Exactly solvable pieces for the spin-2 Heisenberg model on the frustrated bilayer kagome lattice, J = (1/3, −1/2, 1)

Spins 2 sit on the infinite frustrated bilayer kagome lattice. Its 2D cell has six sites (A1 to A6), and A3(−1,1) is A3 shifted by (−1,1) cells. Each cell's 27 bonds form three symmetry classes:
class 1, J₁ = 1/3: A1–A3, A1–A3(−1,1), A1–A5, A1–A5(0,1), A2–A4, A2–A4(1,−1), A2–A6, A2–A6(1,0), A3–A5, A3–A5(1,0), A4–A6, A4–A6(0,1) (in a layer, making separate nets)
class 2, J₂ = −1/2: A1–A4, A2–A3, A5–A6 (rungs, making dimers)
class 3, J₃ = 1: A1–A2, A1–A2(−1,1), A1–A6, A1–A6(0,1), A2–A5, A2–A5(1,0), A3–A4, A3–A4(1,−1), A3–A6, A3–A6(1,0), A4–A5, A4–A5(0,1) (diagonals between the layers, making a connected net)
H = Σ J Sᵢ·Sⱼ counts each bond once, with ħ = 1. Bound the ground-state energy per site, e.

Decimal bounds are rounded outwards (lower ones down, upper ones up). Gaps and percentages come from the printed numbers.

Let cₖ be the mean of ⟨S·S⟩ over class k. The classes have 2, 1/2 and 2 bonds per site, so e = (2/3)c₁ − (1/4)c₂ + 2c₃. An operator inequality on a small piece, averaged over its symmetry copies, constrains c₁, c₂ and c₃ in any state. Minimizing e under such constraints gives a lower bound. A piece's sites are numbered as listed, and a sum of spins shares its letter with its quantum number.

Single bonds allow −6 ≤ c₁, c₂, c₃ ≤ 4, so e ≥ −17, with the optimum c = (−6, 4, −6).

Stars.
(a) On the four-arm star {A1, A2, A6, A6(0,1), A2(−1,1)}, K = S₂+S₃+S₄+S₅ and T = S₁+K give S₁·K = (1/2)T(T+1) − (1/2)K(K+1) − 3, with minimum −18 at (K, T) = (8, 6) (next −16 at (7, 5), then −14 at (6, 4)). Its four bonds of class 3 give 4c₃ ≥ −18, which the last optimum's −24 violates.
(b) On the eight-arm star {A1, A2, A3, A5, A6, A5(0,1), A6(0,1), A2(−1,1), A3(−1,1)}, K = S₂+…+S₉ and T = S₁+K give S₁·K = (1/2)T(T+1) − (1/2)K(K+1) − 3, with minimum −34 at (K, T) = (16, 14) (next −32 at (15, 13), then −30 at (14, 12)). Its bonds 1–3, 1–4, 1–6, 1–9 (class 1) and 1–2, 1–5, 1–7, 1–8 (class 3) give 4c₁ + 4c₃ ≥ −34, which the last optimum's −48 violates.
By c₂ ≤ 4, (a) and (b), e = (1/4)(−c₂) + (1/3)(4c₃) + (1/6)(4c₁ + 4c₃) ≥ −1 − 6 − 17/3 = −38/3, now at c = (−4, 4, −9/2).

Simplices.
(c) On the triangle {A1, A2, A6}, T = S₁+S₂+S₃ gives S₁·S₂ + S₁·S₃ + S₂·S₃ = (1/2)T(T+1) − 9, with minimum −9 at T = 0 (next −8 at 1, then −6 at 2). Its bonds 2–3 (class 1) and 1–2, 1–3 (class 3) give c₁ + 2c₃ ≥ −9, which the last optimum's −13 violates.
By c₂ ≤ 4, (a) and (c), e = (1/4)(−c₂) + (1/6)(4c₃) + (2/3)(c₁ + 2c₃) ≥ −1 − 3 − 6 = −10, now at c = (0, 4, −9/2).

Complete multipartite pieces gain nothing, as c = (0, 4, −9/2) still satisfies all 14 inequalities kept for these pieces, which aren't listed here.

Pieces with weighted inner bonds.
(d) On the tetrahedron {A1, A2, A3, A4}, K = S₁+S₂, L = S₃+S₄ and T = K+L give −5K·L + 4S₃·S₄ + 4S₁·S₂ = −(5/2)T(T+1) + (9/2)L(L+1) + (9/2)K(K+1) − 48, with minimum −48 at (K, L, T) = (0, 0, 0) and (4, 4, 8) (next −45 at (1, 1, 2) and (3, 3, 6)). Its bonds 1–3, 2–4 (class 1), 1–4, 2–3 (class 2) and 1–2, 3–4 (class 3), counted with their weights, give −10c₁ − 10c₂ + 8c₃ ≥ −48, which the last optimum's −76 violates.
(e) On the four-triangle windmill {A1, A2, A5, A3, A6, A5(0,1), A2(−1,1), A6(0,1), A3(−1,1)}, K = S₂+S₃, L = S₄+S₅, M = S₆+S₇, N = S₈+S₉, P = K+L+M+N and T = S₁+P give S₁·P + S₈·S₉ + S₆·S₇ + S₄·S₅ + S₂·S₃ = (1/2)T(T+1) − (1/2)P(P+1) + (1/2)N(N+1) + (1/2)M(M+1) + (1/2)L(L+1) + (1/2)K(K+1) − 27, with minimum −30 at (K, L, M, N, P, T) = (1, 1, 1, 1, 4, 2), (1, 1, 1, 2, 5, 3), (1, 1, 2, 2, 6, 4), (1, 2, 2, 2, 7, 5) and (2, 2, 2, 2, 8, 6) (next −29), up to swapping like groups of sites. Its four class-1 and eight class-3 bonds give 4c₁ + 8c₃ ≥ −30, which the last optimum's −36 violates.
(f) On the four-triangle windmill {A1, A2, A5, A3, A6, A5(0,1), A2(−1,1), A6(0,1), A3(−1,1)}, K = S₂+S₃, L = S₄+S₅, M = S₆+S₇, N = S₈+S₉, P = K+L+M+N and T = S₁+P give 3S₁·P + 2S₈·S₉ + 2S₆·S₇ + 2S₄·S₅ + 2S₂·S₃ = (3/2)T(T+1) − (3/2)P(P+1) + N(N+1) + M(M+1) + L(L+1) + K(K+1) − 57, with minimum −78 at (K, L, M, N, P, T) = (2, 2, 2, 2, 8, 6), (2, 2, 2, 3, 9, 7), (2, 2, 3, 3, 10, 8), (2, 3, 3, 3, 11, 9) and (3, 3, 3, 3, 12, 10) (next −76), up to swapping like groups of sites. Its four class-1 and eight class-3 bonds, counted with their weights, give 12c₁ + 20c₃ ≥ −78, which the last optimum's −90 violates.
By (d), (e) and (f), e = (1/40)(−10c₁ − 10c₂ + 8c₃) + (49/240)(4c₁ + 8c₃) + (1/120)(12c₁ + 20c₃) ≥ −6/5 − 49/8 − 13/20 = −319/40, now at c = (−3/2, 39/10, −3).

Trial states give upper bounds.
Point the spins in a plane, with A1 at 0°, A2 at 120°, A3 at 120°, A4 at 0°, A5 at 240°, A6 at 240° in every cell. Then c₁ = 4cos 120°, c₂ = 4cos 0° and c₃ = 4cos 120°, so e ≤ −19/3 < −6.3333.
Put A5 and A6 down and A1, A2, A3 and A4 up in every cell. Then 8 of 12, 0 of 3 and 8 of 12 bonds are antiparallel, so c = (−4/3, 4, −4/3) and e ≤ −41/9 < −4.5555.
On each antiparallel bond of class 3, with i up and j down, now apply exp(−2iθ SˣᵢSʸⱼ), and write s = sin θ, u = cos θ. These gates commute, and a partner of spin S shortens a site's mean spin by u^(2S). Summing 2S over a site's partners gives m = 8 (A1, A2, A3, A4) and 16 (A5, A6). With g = uᵐ⁻¹, a gated bond's ⟨S·S⟩ is multiplied by gᵢgⱼ + s(gᵢ + gⱼ), and any other's by u^(2S) for each partner that its ends don't share:
  c₁ = (4/3)u⁸ − (8/3)u²⁴
  c₂ = (8/3)u¹⁶ + (4/3)u³²
  c₃ = (4/3)u¹⁶ − (8/3)u²² − (8/3)su⁷ − (8/3)su¹⁵
At s = 0.08, c ≈ (−1.16940, 3.73631, −1.63015) and e ≤ −4.9739.

Each row keeps the pieces above it, except in the last column. Gaps run from the exact fractions above to the −19/3 of the coplanar state, relative to its magnitude.
pieces added | inequalities kept for these pieces (the strongest for each left side) | e ≥ | gap | e ≥ from these and single bonds
single bonds | 6 | −17.0000 | 168% | −17.0000
stars | 19 | −12.6667 | 100% | −12.6667
simplices | 6 | −10.0000 | 58% | −11.0000
complete multipartite pieces | 14 | −10.0000 | 58% | −13.3334
pieces with weighted inner bonds | 1921 | −7.9750 | 26% | −7.9750
The last column also rests on:
  4c₁ + 3c₂ + 6c₃ ≥ −26, from equal weights on the complete multipartite graph of 1 + 1 + 2 + 2 sites {A2, A3, A1, A5, A4, A6}
  for simplices, e = (1/4)(−c₂) + (2/3)c₃ + (2/3)(c₁ + 2c₃) ≥ −1 − 4 − 6 = −11
  for complete multipartite pieces, e = (3/4)(−c₂) + c₃ + (1/6)(4c₁ + 3c₂ + 6c₃) ≥ −3 − 6 − 13/3 = −40/3
Of the inequalities kept in all rows together, 1953 aren't printed above, as no bound in the table needs them.

So −7.9750 ≤ e ≤ −6.3333. The coplanar state, with c = (−2, 4, −2), leaves slack 12 in (d), 6 in (e) and 14 in (f). Multiplied by 1/40, 49/240 and 1/120, that is 18%, 75% and 7% of the gap of 197/120. With e ≤ −19/3, single bonds and the lettered inequalities force −4.625 ≤ c₁ ≤ 3.237; −4.500 ≤ c₃ ≤ −1.125.

Varying J₁ alone also uses:
  −4c₁ − 3c₂ + 4c₃ ≥ −24, from weights 2 (2–3, 2–4, 3–4) and −3 (1–2, 1–3, 1–4) on the tetrahedron {A1, A3, A4, A5}
  2c₁ + 8c₃ ≥ −28, from weights 2 (1–2, 1–3, 1–4, 1–5) and 1 (2–3, 4–5) on the bow tie {A1, A2, A6, A6(0,1), A2(−1,1)}
  16c₁ ≥ −42, from weights 3 (1–2, 1–3, 1–4, 1–5) and 2 (2–3, 4–5) on the bow tie {A1, A3, A5, A5(0,1), A3(−1,1)}
  4c₁ + 12c₃ ≥ −42, from weights 3 (1–2, 1–3, 1–4, 1–5) and 2 (2–3, 4–5) on the bow tie {A1, A2, A6, A6(0,1), A2(−1,1)}
  −2c₁ − c₂ + 4c₃ ≥ −22, from weights 1 (2–3, 2–4, 2–5, 2–6, 3–4, 5–6) and −1 (1–2, 1–3, 1–4, 1–5, 1–6) on the 6-site piece {A1, A4, A3, A5, A5(0,1), A3(−1,1)}
  28c₁ + 8c₂ + 28c₃ ≥ −98, from weights 5 (1–2, 1–3, 1–4, 1–5, 1–6, 1–7, 1–8, 1–9) and 2 (2–3, 2–4, 2–5, 3–4, 3–5, 4–5, 6–7, 6–8, 6–9, 7–8, 7–9, 8–9) on the 9-site piece {A1, A2, A3, A5, A6, A5(0,1), A6(0,1), A2(−1,1), A3(−1,1)}
The bound is then a broken line:
J₁ | optimal c | e ≥
0 to 1/24 | (7/2, −5/2, −35/8) | −65/8 + 7J₁
1/24 to 1/10 | (20/7, −10/7, −59/14) | −113/14 + (40/7)J₁
1/10 to 7/40 | (0, 2, −7/2) | −15/2
7/40 to 83/200 | (−3/2, 39/10, −3) | −279/40 − 3J₁
83/200 to 3/5 | (−58/37, 4, −219/74) | −256/37 − (116/37)J₁
3/5 to 1 | (−13/7, 4, −39/14) | −46/7 − (26/7)J₁
1 to 2 | (−21/8, 4, −113/56) | −141/28 − (21/4)J₁